Chiral XY chain with a biquadratic coupling in the potential 0.3(1 − cos x) + 0.2(1 − cos 3x)

An infinite classical chain has planar spins at angles xᵢ, and H = Σ [W(xᵢ₊₁ − xᵢ) + V(xᵢ)], with W(d) = 1 − cos(d − a) + 0.5(1 − cos 2d) and V(x) = 0.3(1 − cos x) + 0.2(1 − cos 3x). Bound the least energy per site, E₀, over all configurations and mean twists, for a = 50°, 55°, 100°, 115°, 140° and 170°.

Bounds are rounded outwards (lower ones down, upper ones up). Gaps come from the printed bounds.

Give the link from x to y the energy W(y − x) + (V(x) + V(y))/2 + u(y) − u(x). For any bounded u the last two terms telescope, so the cheapest link bounds E₀ from below. The symmetry (x, y) → (−y, −x) allows an odd u, so take u = Σ bₘ sin mx, with m = 1 to n. A linear program chooses the bₘ, and interval arithmetic on a refined grid, with a bound on the curvature between its points, proves each minimum. By periodicity only |y − x − a| ≤ π matters.

For a = 50°, the trial state, from a search of periodic ones, has every x = 0°. It gives E₀ ≤ 0.35722, while states with mean steps of 51.4° and 60° lie 129% and 144% higher (such comparisons use unrounded energies, and omit rivals with periods over 7 sites, which can lie closer or slightly lower). With u = 0 a cheapest link runs from about −7° to 7°, and changes sin x by 0.24, which a chain cannot do on average. Percentages are relative to the upper bound.

n | bₘ | lower bound | gap
0 | – | 0.2650 | 26%
1 | 0.777 | 0.35719 | 0.0084%

For a = 55°, the trial state has every x = 0°. It gives E₀ ≤ 0.42643, while states with mean steps of 51.4° and 60° lie 96% and 107% higher. With u = 0 a cheapest link runs from about −8° to 8°, and changes sin x by 0.28.

n | bₘ | lower bound | gap
0 | – | 0.318 | 25%
1 | 0.698 | 0.42406 | 0.56%
2 | 0.7196, 0.0445 | 0.42631 | 0.028%

For a = 100°, the trial state has 12 relaxed values of x (not listed) and repeats 1800° further on, a mean step of 150°. It gives E₀ ≤ 1.07663, while states with mean steps of 144° and 154.3° lie 0.15% and 0.26% higher. With u = 0 a cheapest link runs from about −129° to 15°, and changes sin x by 1.0. A step is skipped if the linear program's unrounded optimum gains under 0.1% on the step before.

n | bₘ | lower bound | gap
0 | – | 0.915 | 15%
1 | 0.043 | 0.958 | 11%
2 | – | gains under 0.1% | –
3 | 0.037, −0.029, 0.085 | 1.0511 | 2.4%
5 | not listed | 1.0571 | 1.8%
8 | not listed | 1.07498 | 0.15%

For a = 115°, the trial state has 16 relaxed values of x (not listed) and repeats 2520° further on, a mean step of 157.5°. It gives E₀ ≤ 0.89091, while states with mean steps of 154.3° and 144° lie 0.080% and 4.1% higher. With u = 0 a cheapest link runs from about −132° to 18°, and changes sin x by 1.1.

n | bₘ | lower bound | gap
0 | – | 0.748 | 16%
1 | 0.036 | 0.785 | 12%
2 | – | gains under 0.1% | –
3 | 0.0266, −0.0331, 0.0648 | 0.8738 | 1.9%
5 | not listed | 0.8771 | 1.6%
8 | not listed | 0.88942 | 0.17%

For a = 140°, the trial state has 13 relaxed values of x (not listed) and repeats 2160° further on, a mean step of 166.2°. It gives E₀ ≤ 0.64753, while states with mean steps of 154.3° and 180° lie 7.9% and 9.4% higher. With u = 0 a cheapest link runs from about −137° to 22°, and changes sin x by 1.1.

n | bₘ | lower bound | gap
0 | – | 0.5498 | 15%
1 | 0.024 | 0.5746 | 11%
2 | – | gains under 0.1% | –
3 | 0.0154, −0.0384, 0.0366 | 0.6353 | 1.9%
5 | not listed | 0.63819 | 1.4%
8 | not listed | 0.64580 | 0.27%

For a = 170°, the trial state takes x = −29.1°, 143.7° and repeats 360° further on, a mean step of 180°. It gives E₀ ≤ 0.49139, while states with mean steps of 154.3° and 205.7° lie 44% and 74% higher. With u = 0 a cheapest link runs from about −142° to 27°, and changes sin x by 1.1.

n | bₘ | lower bound | gap
0 | – | 0.4646 | 5.5%
1 | 0.011 | 0.4757 | 3.2%
2 | 0.0074, −0.0271 | 0.4766 | 3.0%
3 | 0.0055, −0.0444, 0.0060 | 0.48762 | 0.77%
5 | not listed | 0.49029 | 0.22%
8 | not listed | 0.49124 | 0.031%

The lower bounds took 8 s.